Charge transfer with four strictly correlated electrons on 6 sites of a square lattice

A finite lattice model has four electrons, at most two per site. The sites are A (0,0), B (1,2), C (4,0), D (5,0), E (6,0), F (5,1):

  A       C D E
            F
    B

The softened Coulomb pair energy 120/√(r² + 1) is rounded to w = 85, 69, 54, 49, 32, 29, 28, 26, 24, 23, 22, 20 at squared distances r² = 1, 2, 4, 5, 13, 16, 17, 20, 25, 26, 29, 36. A pair on one site has w = 120. For 0 ≤ x ≤ 1 the mean occupations are ρ = A 1.5 − x, B x, C 1.4 − x, D 0.6, E x, F 0.5. A plan is a mixture of configurations (lists of occupied sites) with these means, and V(x) is the least mean repulsion of any plan.

The pair energies are
    A   B   C   D   E   F
A 120  49  29  24  20  23
B     120  32  26  22  28
C         120  85  54  69
D             120  85  85
E                 120  69
F                     120

Lower bounds. For a potential u on the sites, let c be the least of repulsion minus summed u over the 90 configurations. Averaging over a plan gives V(x) ≥ c + Σ u_i ρ_i(x), a line of slope u_B + u_E − u_A − u_C. Each u below is optimal at the stated x, and a configuration that attains c is in brackets.
1. At x = 0, u = (66, 0, 112, 88, 37, 70) has c = 311 − 332 = −21 (AACD) and Σuρ = 343.6 − 141x, so V ≥ 322.6 − 141x.
2. At x = 1, u = (0, 10, 78, 119, 80, 89) has c = 226 − 209 = 17 (ABDE) and Σuρ = 225.1 + 12x, so V ≥ 242.1 + 12x.
3. Lines 1 and 2 cross at x ≈ 0.53, where u = (0, 7, 78, 101, 59, 68) has c = 245 − 186 = 59 (ABCD) and Σuρ = 203.8 − 12x, so V ≥ 262.8 − 12x.
4. Lines 1 and 3 cross at x ≈ 0.46, where u = (64, 0, 80, 103, 52, 70) has c = 299 − 301 = −2 (AADF) and Σuρ = 304.8 − 92x, so V ≥ 302.8 − 92x.
5. Lines 2 and 3 cross at x ≈ 0.86, where u = (0, 10, 78, 98, 59, 68) has c = 245 − 186 = 59 (ABCD) and Σuρ = 202 − 9x, so V ≥ 261 − 9x.
6. Lines 1 and 4 cross at x ≈ 0.40, where u = (66, 0, 82, 103, 52, 70) has c = 311 − 317 = −6 (AACD) and Σuρ = 310.6 − 96x, so V ≥ 304.6 − 96x.

Upper bounds. At both ends, and wherever the highest line changes, a plan attains it:
x = 0: 0.5 AACD + 0.4 ACCF + 0.1 ACDF costs 0.5·311 + 0.4·339 + 0.1·315 = 322.6.
Lines 1 and 6, x = 18/45 = 0.4: 0.4 ABCD + 0.4 ACEF + 0.1 AACD + 0.1 ACDF costs 0.4·245 + 0.4·264 + 0.1·311 + 0.1·315 = 266.2.
Lines 6 and 4, x = 1.8/4 = 0.45: 0.45 ABCD + 0.4 ACEF + 0.05 AADF + 0.05 ACDE + 0.05 ACDF costs 0.45·245 + 0.4·264 + 0.05·299 + 0.05·297 + 0.05·315 = 261.4.
Lines 4 and 3, x = 40/80 = 0.5: 0.4 ABCD + 0.4 ACEF + 0.1 ABDF + 0.1 ACDE costs 0.4·245 + 0.4·264 + 0.1·235 + 0.1·297 = 256.8.
Lines 3 and 5, x = 1.8/3 = 0.6: 0.4 ACEF + 0.3 ABCD + 0.1 ABDE + 0.1 ABDF + 0.1 BCDE costs 0.4·264 + 0.3·245 + 0.1·226 + 0.1·235 + 0.1·304 = 255.6.
Lines 5 and 2, x = 18.9/21 = 0.9: 0.4 ABDE + 0.3 BCEF + 0.1 ABDF + 0.1 ACEF + 0.1 BCDE costs 0.4·226 + 0.3·274 + 0.1·235 + 0.1·264 + 0.1·304 = 252.9.
x = 1: 0.5 ABDE + 0.4 BCEF + 0.1 BDEF costs 0.5·226 + 0.4·274 + 0.1·315 = 254.1.
Mixing neighbouring plans attains it in between, so V is exact throughout. Its greatest sag below its end-to-end chord is 31.55, and relative to that the largest gap was 26% with 2 lines, 9.2% with 3, 2.5% with 4 and 0.58% with 5.

At a kink two potentials are optimal, so their difference stops a combination of counts n from fluctuating:
x | slope | in every optimal plan
0.4 | −141 → −96 | n(DE) − 2n(C) = −1
0.45 | −96 → −92 | n(AC) = 2
0.5 | −92 → −12 | 9n(BE) − 62n(A) = −53
0.6 | −12 → −9 | n(B) − n(D) = 0
0.9 | −9 → 12 | n(DEF) = 2
For any bias b between −92 and −12, V(x) − bx is least at x = 0.5.